Temple's bound for Li₃He₂H₂¹⁴⁺ as a piece of the face-centred cubic lattice

Nuclei 1–7, of charges 2, 2, 3, 3, 3, 1, 1, are fixed at (0,0,0), (0,0,2), (0,1,1), (1,1,0), (1,1,2), (2,2,0) and (2,2,2), in units of 1.5/√2. An electron in ℝ³, at distances r₁, …, r₇ from them, has H = −½Δ − 2/r₁ − 2/r₂ − 3/r₃ − 3/r₄ − 3/r₅ − 1/r₆ − 1/r₇ in atomic units. We enclose its ground energy E from a trial function's mean ⟨H⟩ and variance σ².

Bounds are rounded outwards (lower ones down, upper ones up), and gaps come from the printed numbers. Each basis's ⟨H⟩ and Eckart's numerator are rounded up, and ρ and Eckart's denominator down.

The point group Cs makes the sites within {1,2}, {4,5} and {6,7} equivalent. The distances, which the sums use unrounded, are
site | to 1 | to 2 | to 3 | to 4 | to 5 | to 6 | to 7 | others' charge/distance, summed | ⟨H⟩ in its 1s orbital
1 | 0 | 2.12 | 1.5 | 1.5 | 2.60 | 3 | 3.67 | 6.70 | −8.66
3 | 1.5 | 1.5 | 0 | 1.5 | 1.5 | 2.60 | 2.60 | 7.44 | −11.9
4 | 1.5 | 2.60 | 1.5 | 0 | 2.12 | 1.5 | 2.60 | 6.57 | −11.1
6 | 3 | 3.67 | 2.60 | 1.5 | 2.60 | 0 | 2.12 | 5.99 | −6.17

The ground state has no node, so the group leaves it unchanged, and all trial functions below are invariant too. If ρ is at most the next level of that symmetry, then ⟨(H−E)(H−ρ)⟩ ≥ 0, so E ≥ ⟨H⟩ − σ²/(ρ − ⟨H⟩) once ⟨H⟩ < ρ. Birman–Schwinger with N Sturmian shells on each of the 7 sites and a bounded tail certifies these floors under the first three such levels:
N | lowest | second | third | time
2 | −24.6 | −24.5 | −20.1 | 50 ms
4 | −14.9 | −14.7 | −11.1 | 90 ms
6 | −12.9 | −12.1 | −9.42 | 0.3 s
8 | −12.5 | −11.4 | −9.10 | 1.4 s
10 | −12.33 | −11.17 | −9.009 | 7.6 s
So take ρ = −11.2.

As a first trial function u, add up
2e^(−0.8r₃²) + 10e^(−6r₃²);
e^(−0.8rᵢ²) + 3e^(−6rᵢ²) for i = 4,5.
With T = −½Δ and V = T − H, normalized u has ⟨T⟩ = 3.174, ⟨V⟩ = 14.871, ‖Tu‖² = 36.49, 2⟨Tu,Vu⟩ = 146.55 and ⟨V²⟩ = 269.87. So ⟨H⟩ is in [−11.698, −11.697] and σ² = ‖Hu‖² − ⟨H⟩² ≈ 36.49 − 146.55 + 269.87 − 136.83, from unrounded integrals, is at most 23.0, which gives E ≥ −11.698 − 23.0/0.497 ≥ −58.0.

Now give each site Gaussians with exponents 0.15×2.5ʲ, j = 0–31 for s, 1–10 for p, 1–6 for d and 2–4 for f, and keep their combinations of that symmetry; the interval integrals take 41 s. Temple uses the Ritz vector, and Lehmann's bound is Temple's maximized over the basis, which grows in j or in angular momentum, whichever gives the smaller σ². The split is the percentage of σ² within 0.05 of a site, from 0.05 to 0.5, and beyond 0.5 (uncertified).
basis | size | ⟨H⟩ | σ² ≤ | split | Temple | Lehmann | its gap/(−E)
s, j≤3 | 16 | −11.53 | 17.6 | 38/51/11 | −64.9 | −60.5 | 401%
sp, j≤3 | 49 | −11.74 | 15.7 | 41/52/7 | −40.9 | −36.7 | 205%
sp, j≤6 | 94 | −12.18 | 14.4 | 88/12/<1 | −26.9 | −22.9 | 88%
sp, j≤10 | 154 | −12.19 | 3.07 | 98/1/1 | −15.3 | −14.9 | 22%
sp, j≤15 | 174 | −12.199 | 0.372 | 85/3/12 | −12.58 | −12.56 | 3.0%
sp, j≤20 | 194 | −12.1993 | 0.0916 | 38/14/48 | −12.291 | −12.280 | 0.66%
spd, j≤20 | 302 | −12.2031 | 0.0415 | 80/5/15 | −12.245 | −12.241 | 0.31%
spd, j≤25 | 322 | −12.20318 | 0.0123 | 33/18/49 | −12.2155 | −12.2129 | 0.080%
spdf, j≤25 | 397 | −12.20345 | 0.00490 | 71/10/19 | −12.2084 | −12.2077 | 0.035%
spdf, j≤31 | 421 | −12.20345 | 0.00193 | 25/26/49 | −12.2054 | −12.2047 | 0.010%
In the last row Temple's bound is 0.00193/1.00 ≈ 0.0019 under ⟨H⟩, and beats the Sturmian floor −12.33.

Raising the top exponent from 1431 to 139698 divides σ² by 8.3 and lifts Temple's bound by 2.7, while the unrounded ⟨H⟩ moves by 8×10⁻⁵. A missing cusp costs variance in proportion to (charge × ψ)² at the site. The best ψ has |ψ| = 0.12 at {1,2}, |ψ| = 2.5 at {3}, |ψ| = 0.72 at {4,5} and |ψ| = 0.0063 at {6,7}, which, counting every site, predicts shares of <1%, 86%, 14% and <1%; within 0.05 of the sites, the row sp, j≤10 has <1%, 86%, 14% and <1%.

Leaving out some of the 421 functions moves the two unrounded bounds as follows:
left out | ⟨H⟩ rises by | Lehmann falls by
j>10 | 8.0×10⁻⁵ | 2.5
exponents up to 0.375 | 1.1×10⁻⁵ | 0.00018
p | 0.026 | 0.27
d | 0.0024 | 0.027
f | 0.00027 | 0.0052
those on {1,2} | 0.0035 | 0.042
those on {3} | 0.57 | 1.5
those on {4,5} | 0.081 | 0.079
those on {6,7} | 1.0×10⁻⁵ | 0.00018

The second level's floor from N = 4, −14.7, is under E itself and can't serve as ρ. With ρ = −12.1 from N = 6, Temple's last gap would be 0.019 in place of 0.0019. Lehmann's method with two levels under ρ = −9.01 gives E ≥ −12.2039. Its floor for the second level of this symmetry, with the second Ritz value, puts that level in [−10.95437, −10.95392], which is [1.24908, 1.24998] above E. By Eckart's inequality, at most (⟨H⟩ − E)/(ρ − E) ≤ 0.00045/1.00 ≤ 0.00045 of the last Ritz vector's squared norm lies outside the true state. Altogether −12.2039 ≤ E ≤ −12.20345.